Error bounds on the dipole moment μ_y of chlorodifluoromethane

Chlorodifluoromethane, CHClF₂, has the SMILES FC(F)Cl, whose order numbers its heavy atoms. The conformer taken has these (x, y, z) in Å and their images under x → −x: F1 (−1.09, −0.44, 0.67), C2 (0, 0.08, 0.09), Cl4 (0, −0.37, −1.61), H on C2 (0, 1.17, 0.18). Ĥ is the Coulomb Hamiltonian of 8 electrons (34 more are frozen) in 5 orbitals: 12a′² 13a′² 7a″² 14a′² of Hartree–Fock (RHF) in cc-pVDZ, and the span of their most occupied MP2 natural virtual. Its rounded integrals define a finite-basis problem, not the continuum one. Energies are in mEh, with totals counted from E(RHF) = −696.832 Eh. The Fock levels are 12a′ −647, 13a′ −549 (42% on Cl4), 7a″ −484 (95% on Cl4), 14a′ −481 (94% on Cl4) and 15a′ 359. Percentages are uncertified weights of orbitals on atoms and, below, of vectors in excitations i → a of the RHF determinant (only the largest are listed).

ψ is the lowest of 11 ¹A′ states (in Cs), and A is the dipole moment μ_y, Σqy over all charges q, about the centre of nuclear charge (in D). Operators are projected on these states. Enclose ⟨A⟩ in ψ from the means E, a and standard deviations σ, Δ of Ĥ, A in trial states φ: the normalized Møller–Plesset wavefunctions through a given order. A sharp floor under the second level may be used. Bounds are rounded outwards. Widths are taken from the printed bounds; other table entries, intermediate steps and diagnostics use unrounded values.

As an exception, ratios quoted in the text come from the printed numbers. Bounds on sin θ and the margin after ± are rounded up, and the worst-case cos θ down.

The one-electron matrix of A has the rounded eigenvalues −1.81, −1.03, 0.295, 0.573, 1.015, and the frozen electrons add 3.608. Filling the unrounded ones from either end with 4 pairs gives A₋ = −0.34 ≤ A ≤ A₊ = 5.32. Shell by shell, RHF gives 3.6080 (frozen electrons) − 2×0.5768 (12a′) − 2×0.7313 (13a′) + 2×0.2952 (7a″) + 2×0.0883 (14a′) ≈ 1.759. The determinant's Δ² = 2×0.729² (14a′ → 15a′) + 2×0.713² (13a′ → 15a′) + … ≈ 1.45², and its σ² = 104² is 55% 13a′² → 15a′², 21% 12a′ 13a′ → 15a′² and 10% 14a′² → 15a′². The second ¹A′ level (99% 14a′ → 15a′), rounded down, is β = 465. A verified Cholesky factorization of Ĥ − β plus a rank-one term proves that only ψ lies below it (this step needs the whole matrix, and is not timed below).

Write ψ = φ cos θ + χ sin θ, with χ ⊥ φ. Any admixture of levels above β adds to the spread of φ's energy, so (Temple, Eckart) tan θ ≤ σ/(β − E), which for order 1 is 32.02/(465 + 7.8): at worst, sin θ = 0.0676 and cos θ = 0.9977. If B ⪰ 0 has mean b in φ, Cauchy–Schwarz gives ⟨B⟩ ≥ ⟨ψ|B|φ⟩²/b ≥ (b cos θ − Δ sin θ)²/b for a positive bracket (Weinhold). Here a = 1.758 and Δ = 1.401. For B = A + 0.34 the bracket is 2.098×0.9977 − 1.401×0.0676 = 1.998, so ⟨A⟩ ≥ −0.34 + 1.998²/2.098 ≈ 1.56. For B = 5.32 − A the bracket is 3.562×0.9977 − 1.401×0.0676 = 3.459, so ⟨A⟩ ≤ 5.32 − 3.459²/3.562 ≈ 1.97. Without Δ, the bound a ± (A₊ − A₋) sin θ = 1.758 ± 0.383 is 1.9 times as wide.

The same steps for each trial state, with the milliseconds taken to find it, give:
φ | dimension | ms | E | σ | a | Δ | sin θ ≤ | lower | upper
RHF | 1 | <0.1 | 0.0 | 104 | 1.759 | 1.45 | 0.218 | 1.09 | 2.52
order 1 | 11 | <0.1 | −7.8 | 32.0 | 1.758 | 1.40 | 0.0676 | 1.56 | 1.97
order 2 | 11 | 0.1 | −8.5 | 9.78 | 1.763 | 1.39 | 0.0207 | 1.70 | 1.83
order 3 | 11 | 0.2 | −8.6 | 2.95 | 1.765 | 1.38 | 0.00623 | 1.747 | 1.783
order 4 | 11 | 0.2 | −8.6 | 0.879 | 1.766 | 1.38 | 0.00186 | 1.761 | 1.772
order 6 | 11 | 0.2 | −8.6 | 0.0776 | 1.76674 | 1.38 | 0.000164 | 1.76628 | 1.76720

The RHF value, 1.758878, is first excluded by order 4, and order 6 proves that correlation in this space raises ⟨A⟩ by 0.00740 to 0.00833 D. ⟨A⟩ is positive, as RHF is the first to prove. The width at order 6 is 12% of 0.00793, the distance from RHF's 1.75888 to the uncertified true 1.76681.

Diagonalization (uncertified) gives E₀ = −8.59 and ⟨A⟩ = 1.766814, and locates the slack. For some of the trial states, the table compares the bound on sin θ that an exact E₀ would allow with the true value, and then shows what the error χ is made of and how much it changes ⟨A⟩:
φ | E − E₀ | Eckart's √((E − E₀)/(β − E₀)) | true sin θ | χ | cosine of χ and (A − a)φ | linear term, sin 2θ ⟨χ, Aφ⟩ | ⟨A⟩ − a
order 1 | 0.83 | 0.042 | 0.026 | 96% doubles | 0.12 | 0.0088 | 0.0085
order 2 | 0.080 | 0.013 | 0.0083 | 92% doubles | 0.19 | 0.0043 | 0.0042
order 3 | 0.0075 | 0.0040 | 0.0026 | 89% doubles | 0.24 | 0.0017 | 0.0017
order 4 | 0.00068 | 0.0013 | 0.00079 | 86% doubles | 0.29 | 0.00064 | 0.00064

At order 2, the bound on sin θ is 2.5 times the truth: it allows for an error only 474 above E₀, while the root-mean-square excitation is 1180. For order 2, (A − a)φ is 99.7% singles and χ mainly doubles, and taking the two as parallel overstates the linear term 5.3-fold.

With order 6's sin θ ≤ 0.000164, other observables are bounded too:
observable | range | RHF | a | Δ | lower | upper
occupation of 15a′, the number of electrons in that orbital | [0, 2] | 0 | 0.01369 | 0.165 | 0.01363 | 0.01375
electron repulsion, Σ1/r_ij over pairs of the 8 active electrons (in Eh) | [9.54, 11.46] | 9.6001 | 9.587014 | 0.134 | 9.586969 | 9.587058

Varying C2–Cl4 (moving its two sides rigidly), with new orbitals, order 6 gives:
C2–Cl4 | β − E | σ | sin θ ≤ | range | a | Δ | lower | upper
1.76 Å | 474 | 0.0776 | 0.000164 | [−0.34, 5.32] | 1.76674 | 1.38 | 1.76628 | 1.76720
2.10 Å | 284 | 0.179 | 0.000631 | [−0.35, 5.31] | 2.0258 | 1.24 | 2.0242 | 2.0274
2.40 Å | 167 | 0.254 | 0.00152 | [−0.59, 5.49] | 2.2064 | 1.25 | 2.2026 | 2.2102
2.80 Å | 76 | 0.972 | 0.0128 | [−0.98, 5.9] | 2.283 | 1.28 | 2.250 | 2.317

So ⟨A⟩ rises at each step from 1.76 Å to 2.80 Å.